Ternary alloy on the centred rectangular lattice: how to share the energy among clusters

The infinite centred rectangular lattice consists of the integer points (x, y) with x + y even, with metric R² = x² + 2y². Each site holds an atom X, Y or Z. An X or Y has the energy −μ, and a pair of them has V, labelled by its symmetry class and species. Z has no energy.

class | R² | example | pairs per site
1 | 3 | (0,0) to (1,1) | 2
2 | 4 | (0,0) to (2,0) | 1

Bound the ground-state energy per site, E₀, for (V₁_XX, V₁_YY, V₁_XY, V₂_XX, V₂_YY, V₂_XY, μ_X, μ_Y) = (8, 5, 6, 7, −8, −9, 11, 7), (3, 3, 1, 3, 2, 1, 2, 4) and (4, 2, 4, 1, −2, 2, 5, 4).

With θ and P the fractions of sites and of ordered pairs that hold those species, the energy per site is E = 2V₁_XX P₁_XX + 2V₁_YY P₁_YY + 4V₁_XY P₁_XY + V₂_XX P₂_XX + V₂_YY P₂_YY + 2V₂_XY P₂_XY − μ_X θ_X − μ_Y θ_Y. If a cluster's energy ε averages to E over its symmetry images, then E₀ ≥ min ε. Equal shares divide each coefficient by the number of such terms in the cluster. Optimized shares, from a linear program, move weight between terms that are congruent under the lattice's symmetries. Consistent marginals also allow differences of congruent products that are not in H, which average to zero too. Every bound is checked exactly on all states. The clusters need not be nested, and a site's letter also stands for its value.

sites | cluster | terms in θ_X, θ_Y, P₁_XX, P₁_YY, P₁_XY, P₂_XX, P₂_YY, P₂_XY | states up to symmetry
4 | a (1,−1), b (0,0), c (2,0), d (1,1) | 4, 4, 4, 4, 8, 1, 1, 2 | 36
5 | a (0,0), b (2,0), c (1,1), d (0,2), e (2,2) | 5, 5, 4, 4, 8, 2, 2, 4 | 81
6 | a (1,−1), b (0,0), c (2,0), d (0,2), e (2,2), f (1,3) | 6, 6, 4, 4, 8, 2, 2, 4 | 216
7 | a (0,0), b (2,0), c (−1,1), d (1,1), e (3,1), f (0,2), g (2,2) | 7, 7, 8, 8, 16, 4, 4, 8 | 648

The 4-site cluster can be checked by hand. The table below lists its states up to symmetry, with their sums of the terms in θ_X, θ_Y, P₁_XX, P₁_YY, P₁_XY, P₂_XX, P₂_YY, P₂_XY, and their energies.
For (8, 5, 6, 7, −8, −9, 11, 7), equal shares for (θ_X, θ_Y, P₁_XX, P₁_YY, P₁_XY, P₂_XX, P₂_YY, P₂_XY) are (−11/4, −7/4, 4, 5/2, 3, 7, −8, −9), which gives ε₁ ≥ −27/2. Adding −(7/4)(aˣ + dˣ) + (7/4)(bˣ + cˣ) − (11/4)(aʸ + dʸ) + (11/4)(bʸ + cʸ) (aˣ is 1 if a holds X, and otherwise 0), which averages to 0, gives ε₁′ ≥ −9.
For (3, 3, 1, 3, 2, 1, 2, 4), equal shares are (−1/2, −1, 3/2, 3/2, 1/2, 3, 2, 1), which gives ε₂ ≥ −2. Adding (1/3)(aʸ + dʸ) − (1/3)(bʸ + cʸ), which averages to 0, gives ε₂′ ≥ −4/3.
For (4, 2, 4, 1, −2, 2, 5, 4), equal shares are (−5/4, −1, 2, 1, 2, 1, −2, 2), which gives ε₃ ≥ −4. Adding −(1/2)(aʸ + dʸ) + (1/2)(bʸ + cʸ), which averages to 0, gives ε₃′ ≥ −3.

abcd | sums of its terms | 4ε₁ | 2ε₁′ | 2ε₂ | 6ε₂′ | 4ε₃ | 4ε₃′
ZZZZ | 0, 0, 0, 0, 0, 0, 0, 0 | 0 | 0 | 0 | 0 | 0 | 0
ZZZX | 1, 0, 0, 0, 0, 0, 0, 0 | −11 | −9 | −1 | −3 | −5 | −5
ZZZY | 0, 1, 0, 0, 0, 0, 0, 0 | −7 | −9 | −2 | −4 | −4 | −6
ZZXZ | 1, 0, 0, 0, 0, 0, 0, 0 | −11 | −2 | −1 | −3 | −5 | −5
ZZXX | 2, 0, 1, 0, 0, 0, 0, 0 | −6 | −3 | 1 | 3 | −2 | −2
ZZXY | 1, 1, 0, 0, 1, 0, 0, 0 | −6 | −5 | −2 | −4 | −1 | −3
ZZYZ | 0, 1, 0, 0, 0, 0, 0, 0 | −7 | 2 | −2 | −8 | −4 | −2
ZZYX | 1, 1, 0, 0, 1, 0, 0, 0 | −6 | −1 | −2 | −8 | −1 | 1
ZZYY | 0, 2, 0, 1, 0, 0, 0, 0 | −4 | −2 | −1 | −3 | −4 | −4
ZXXZ | 2, 0, 0, 0, 0, 1, 0, 0 | 6 | 10 | 4 | 12 | −6 | −6
ZXXX | 3, 0, 2, 0, 0, 1, 0, 0 | 27 | 17 | 9 | 27 | 5 | 5
ZXXY | 2, 1, 0, 0, 2, 1, 0, 0 | 23 | 13 | 4 | 14 | 6 | 4
ZXYZ | 1, 1, 0, 0, 0, 0, 0, 1 | −54 | −18 | −1 | −5 | −1 | 1
ZXYX | 2, 1, 1, 0, 1, 0, 0, 1 | −37 | −13 | 2 | 4 | 10 | 12
ZXYY | 1, 2, 0, 1, 1, 0, 0, 1 | −39 | −16 | 1 | 3 | 7 | 7
ZYYZ | 0, 2, 0, 0, 0, 0, 1, 0 | −46 | −12 | 0 | −4 | −16 | −12
ZYYX | 1, 2, 0, 0, 2, 0, 1, 0 | −33 | −9 | 1 | −1 | −5 | −1
ZYYY | 0, 3, 0, 2, 0, 0, 1, 0 | −33 | −11 | 4 | 10 | −12 | −10
XZZX | 2, 0, 0, 0, 0, 0, 0, 0 | −22 | −18 | −2 | −6 | −10 | −10
XZZY | 1, 1, 0, 0, 0, 0, 0, 0 | −18 | −18 | −3 | −7 | −9 | −11
XZXX | 3, 0, 2, 0, 0, 0, 0, 0 | −1 | −4 | 3 | 9 | 1 | 1
XZXY | 2, 1, 1, 0, 1, 0, 0, 0 | −1 | −6 | 0 | 2 | 2 | 0
XZYX | 2, 1, 0, 0, 2, 0, 0, 0 | −5 | −4 | −2 | −8 | 2 | 4
XZYY | 1, 2, 0, 1, 1, 0, 0, 0 | −3 | −5 | −1 | −3 | −1 | −1
XXXX | 4, 0, 4, 0, 0, 1, 0, 0 | 48 | 24 | 14 | 42 | 16 | 16
XXXY | 3, 1, 2, 0, 2, 1, 0, 0 | 44 | 20 | 9 | 29 | 17 | 15
XXYX | 3, 1, 2, 0, 2, 0, 0, 1 | −20 | −8 | 5 | 13 | 21 | 23
XXYY | 2, 2, 1, 1, 2, 0, 0, 1 | −22 | −11 | 4 | 12 | 18 | 18
XYYX | 2, 2, 0, 0, 4, 0, 1, 0 | −20 | −6 | 2 | 2 | 6 | 10
XYYY | 1, 3, 0, 2, 2, 0, 1, 0 | −20 | −8 | 5 | 13 | −1 | 1
YZZY | 0, 2, 0, 0, 0, 0, 0, 0 | −14 | −18 | −4 | −8 | −8 | −12
YZXY | 1, 2, 0, 0, 2, 0, 0, 0 | −1 | −8 | −3 | −5 | 3 | −1
YZYY | 0, 3, 0, 2, 0, 0, 0, 0 | −1 | −6 | 0 | 2 | −4 | −6
YXXY | 2, 2, 0, 0, 4, 1, 0, 0 | 40 | 16 | 4 | 16 | 18 | 14
YXYY | 1, 3, 0, 2, 2, 0, 0, 1 | −24 | −14 | 3 | 11 | 15 | 13
YYYY | 0, 4, 0, 4, 0, 0, 1, 0 | −20 | −10 | 8 | 24 | −8 | −8

For (8, 5, 6, 7, −8, −9, 11, 7), take species Y at (0,0); species X at (0,2); otherwise species Z, with periods (2,2), (2,−2) (4-site cell). Its moments (θ_X, θ_Y, P₁_XX, P₁_YY, P₁_XY, P₂_XX, P₂_YY, P₂_XY) are (1/4, 1/4, 0, 0, 0, 0, 0, 1/4), so E₀ ≤ −9. The table gives a lowest state of each cluster under equal shares, and its lower bounds. Gaps, in brackets, are relative to the ordering energy (a uniformly random configuration’s energy minus this one’s), −23/9 + 9 = 58/9. Consistent marginals gain nothing over optimized shares on these clusters.

sites | lowest state | equal | optimized
4 | ZXYZ | −27/2 (70%) | −9
5 | XYZXY | −81/5 (112%) | −9
6 | ZXYXYZ | −15 (93%) | −9
7 | XYZZZXY | −135/14 (10%) | −9

So E₀ = −9. On 4 sites equal shares pick ZXYZ, which, averaged over the cluster's symmetries, gives ⟨bʸ⟩ = 1/2 but ⟨aʸ⟩ = 0, although these are congruent.

For (3, 3, 1, 3, 2, 1, 2, 4), take species Y where x ≡ 0 mod 3; otherwise species Z (3-site cell). Its moments are (0, 1/3, 0, 0, 0, 0, 0, 0), so E₀ ≤ −4/3. Gaps, in brackets, are relative to the ordering energy, 5/9 + 4/3 = 17/9. Consistent marginals gain nothing over optimized shares on these clusters. An entry “same” repeats the bound to its left.

sites | lowest state | equal | optimized
4 | YZZY | −2 (35%) | −4/3
5 | ZYZZY | −8/5 (14%) | −4/3
6 | ZZYZZY | −4/3 | same
7 | ZYYZZZY | −12/7 (20%) | −4/3

So E₀ = −4/3.

For (4, 2, 4, 1, −2, 2, 5, 4), take species Y where x ≡ 0 mod 2; otherwise species Z (2-site cell). Its moments are (0, 1/2, 0, 0, 0, 0, 1/2, 0), so E₀ ≤ −3. Gaps, in brackets, are relative to the ordering energy, 4/9 + 3 = 31/9. Consistent marginals gain nothing over optimized shares on these clusters.

sites | lowest state | equal | optimized
4 | ZYYZ | −4 (29%) | −3
5 | YYZYY | −26/5 (64%) | −3
6 | ZYYYYZ | −14/3 (48%) | −3
7 | YYZZZYY | −23/7 (8.3%) | −3

So E₀ = −3.

The linear programs for the two largest clusters took 0.08 s on 6 sites and 0.2 s on 7 sites.